9 repelling beads joined by 15 springs

Classical beads a to i move in a plane. Each of the springs ab, af, ag, bc, bi, cd, cg, ch, de, dh, ef, ei, fg, fh, gh has the energy r²/2, and each of the 36 pairs of beads adds 1/r, r being their distance. Springs can cross. Enclose the lowest energy E₀.

Bounds are rounded outwards (lower ones down, upper ones up), the best c down, and energies in other dimensions up. Unless stated otherwise, gaps come from the printed bounds, and shares of the gap are rounded so that they add up.

For any w > 0, 1/r ≥ m(w) − wr²/2 with m = (3/2)w^(1/3), and equality at w = 1/r³. Giving each pair a weight w leaves Σ m(w) plus a quadratic form in the positions, with the matrix Ω = L − L(w), where L is the springs' graph Laplacian and L(w) that of the weights. So Ω ⪰ 0 proves E₀ ≥ Σ m(w).

Equal weights. The degrees are 3, 3, 4, 3, 3, 4, 4, 4, 2, and det(λ − L) = λ(λ⁴ − 15λ³ + 79λ² − 169λ + 117)(λ⁴ − 15λ³ + 79λ² − 171λ + 129). Its lowest nonzero root, 1.3236, must cover the eigenvalue 9w of L(w), so w = 0.147 (rounded down) and E₀ ≥ 28.49.

Paths. There are 15, 18, 3 pairs at graph distances D = 1, 2, 3. Try w = c/D³. By Cauchy–Schwarz a pair's r² is at most D times the sum of r² along a shortest path, so it loads each spring there by c/D², shared equally among such paths. The loads, divided by c, are
bc ef: 1 + 4/4 + (13/15)/9 = 2.0963
bi ei: 1 + 3/4 + 1/9 = 1.8611
ab de: 1 + 3/4 + (8/15)/9 = 1.8093
af cd: 1 + (5/2)/4 + (2/5)/9 = 1.6694
cg fh: 1 + 2/4 + (8/15)/9 = 1.5593
ag dh: 1 + (3/2)/4 + (11/15)/9 = 1.4565
ch fg: 1 + (3/2)/4 + (1/3)/9 = 1.412
gh: 1 + 1/4 + (1/5)/9 = 1.2722
Loads up to 1 keep Ω ⪰ 0, so c ≈ 0.4770. The unrounded c gives m ≈ 1.1720, 0.5860, 0.3907 and E₀ ≥ 29.30. Testing Ω directly allows c = 0.6334, for 32.20.

Free weights. E is convex in the Gram matrix of the beads, so its minimum in 8 dimensions is easy to find, and its unrounded distances give the best w, here rounded down.
pairs | D | r | w | m | r in 2D
ab de | 1 | 1.291 | 0.464 | 1.1613 | 1.30
af cd | 1 | 1.225 | 0.543 | 1.2237 | 1.00
ag dh | 1 | 1.133 | 0.688 | 1.3242 | 1.29
bc ef | 1 | 1.424 | 0.346 | 1.0531 | 1.67
bi ei | 1 | 1.293 | 0.463 | 1.1604 | 1.22
cg fh | 1 | 1.201 | 0.577 | 1.2488 | 1.31
ch fg | 1 | 1.088 | 0.776 | 1.3784 | 0.88
gh | 1 | 1.065 | 0.828 | 1.4085 | 1.09
ac df | 2 | 1.707 | 0.2 | 0.8772 | 1.86
ae bd | 2 | 2.148 | 0.1 | 0.6962 | 2.44
ah dg | 2 | 1.964 | 0.131 | 0.7618 | 2.19
ai di | 2 | 2.197 | 0.0943 | 0.6828 | 2.52
be | 2 | 1.806 | 0.169 | 0.8293 | 1.49
bf ce | 2 | 1.829 | 0.163 | 0.8194 | 1.22
bg eh | 2 | 1.847 | 0.158 | 0.8109 | 2.06
bh eg | 2 | 2.227 | 0.0905 | 0.6735 | 2.43
cf | 2 | 1.577 | 0.255 | 0.9512 | 0.86
ci fi | 2 | 2.190 | 0.0951 | 0.6847 | 2.19
ad | 3 | 2.477 | 0.0658 | 0.6056 | 2.85
gi hi | 3 | 2.735 | 0.0488 | 0.5481 | 3.07
Ω has the diagonal 0.714, 1.047, 1.045, 0.714, 1.047, 1.045, 0.703, 0.703, 0.598, and exact elimination finds only the positive pivots 0.714, 0.644, 0.595, 0.457, 0.402, 0.01, 0.02, 0.002. So E₀ ≥ 34.00. Weights of 14 digits (<0.01 s) give 34.02, and with the best of 150 descents in 2D,
34.02 ≤ E₀ ≤ 35.14.

Relative to the upper bound, the gap is 19% with equal weights, 17% with paths, 8.4% with the best c and 3.2% with free weights. The relaxed optimum spans 3 dimensions (numerically), with Σx² = 6.27, 4.58, 1.93 along its principal axes. The trial has Σx² = 8.01, 6.14. Of the gap, from unrounded values, 4.7% is the quadratic form Ω, and the tangents lose 95.3%, led by the rows of cf (27.7%), bf (21.4%) and ch (10.7%). The best energies found in 1D (43.98) and in 3D (34.03) obey the same bound.